Delsarte–Yudin bounds for 61 pure states on ℂP³ with the frame potential (1 − r²)^(7/2)

N = 61 pure states of a system with 4 levels act as classical particles. Unit vectors x and y have the distance r = √(1 − |⟨x,y⟩|²). The energy E sums (1 − r²)^(7/2) over all 1830 pairs, and E₀ is its minimum. Particles may coincide.

Bounds are rounded outwards (lower ones down, upper ones up). Gaps and the slack on the trial come from the printed bounds.

With t = |⟨x,y⟩|², a pair has f(t) = t^(7/2). The zonal polynomials of ℂP³ are P₁ = (4t − 1)/3, P₂ = (15t² − 10t + 1)/6, P₃ = (56t³ − 63t² + 18t − 1)/10, P₄ = (210t⁴ − 336t³ + 168t² − 28t + 1)/15, P₅ = (792t⁵ − 1650t⁴ + 1200t³ − 360t² + 40t − 1)/21, … By the addition theorem, each structure factor S_k = 1 + (2/61) Σ_pairs P_k(t) is a sum of squares. For h = Σ c_k P_k,
E = 1860.5 c₀ − 30.5 h(1) + Σ_pairs (f − h) + 30.5 Σ_(k≥1) c_k S_k,
so E₀ ≥ 1860.5 c₀ − 30.5 h(1) if h ≤ f and c₁, c₂, … ≥ 0. Numerically f = 0.0373 + 0.261 P₁ + 0.430 P₂ + 0.242 P₃ + 0.0318 P₄ − 0.00320 P₅ + 0.000787 P₆ − 0.000273 P₇ + … The negative P₅ term rules out h = f.

Linear programs find h, and interval arithmetic proves h ≤ f. The dual optimum (uncertified) gives a particle w partners at each contact point t, and its first negative S_k shows the least degree worth trying next.
degree | t (w) with w ≥ 0.01 | f(t) | lower bound | next S_k ≤ −0.002 (k ≤ 14) | seconds
1 | 0.238 (60) | 0.007 | 11.9 | S₂ = −4.3 | 0.04
2 | 0 (20.2), 0.358 (39.8) | 0, 0.027 | 33.30 | S₃ = −1.3 | 0.07
3 | 0.075 (31.2), 0.414 (28.8) | 0.0001, 0.046 | 40.065 | – | 0.05

The best of 251 descents has, numerically, 13 kinds of site, with t from 9×10⁻⁵ to 0.533. Its S_k start 2.6×10⁻⁵, 0.00024, 0.0028, 1.7, 1.2, 0.69, 0.94. Its verified energy gives 40.065 ≤ E₀ ≤ 40.444. Random positions average 68.25, so the correlation energy (the amount that the upper bound saves) is 27.81. Relative to the correlation energy, the gap is 103% at degree 1, 26% at 2 and 1.4% at 3.

A short certificate is exactly
h = 0.03571 + 0.2477 P₁ + 0.3917 P₂ + 0.1906 P₃,
with h ≤ f proved on 12 subintervals. It has h(1) = 0.86571 against f(1) = 1, so E₀ ≥ 40.034. Its slack on the trial is 0.410. From unrounded values, the S_k supply 4.7% of that, including S₃ (4.0%). The table shares out the rest, assigning the trial's pairs to the nearest local minimum of f − h.
t | P₁, P₂, P₃ | f | h | pairs | share of slack
0.074 | −0.235, 0.057, 0.001 | 0.00011 | 0.00010 | 950 | 47.4%
0.413 | 0.217, −0.095, −0.037 | 0.04527 | 0.04524 | 880 | 47.9%

The same h gives E₀ ≥ 0.017855N² − 0.432855N for every N.
N | lower | upper
59 | 36.614 | 37.051
60 | 38.306 | 38.763
61 | 40.034 | 40.444
62 | 41.797 | 42.291
63 | 43.596 | 44.111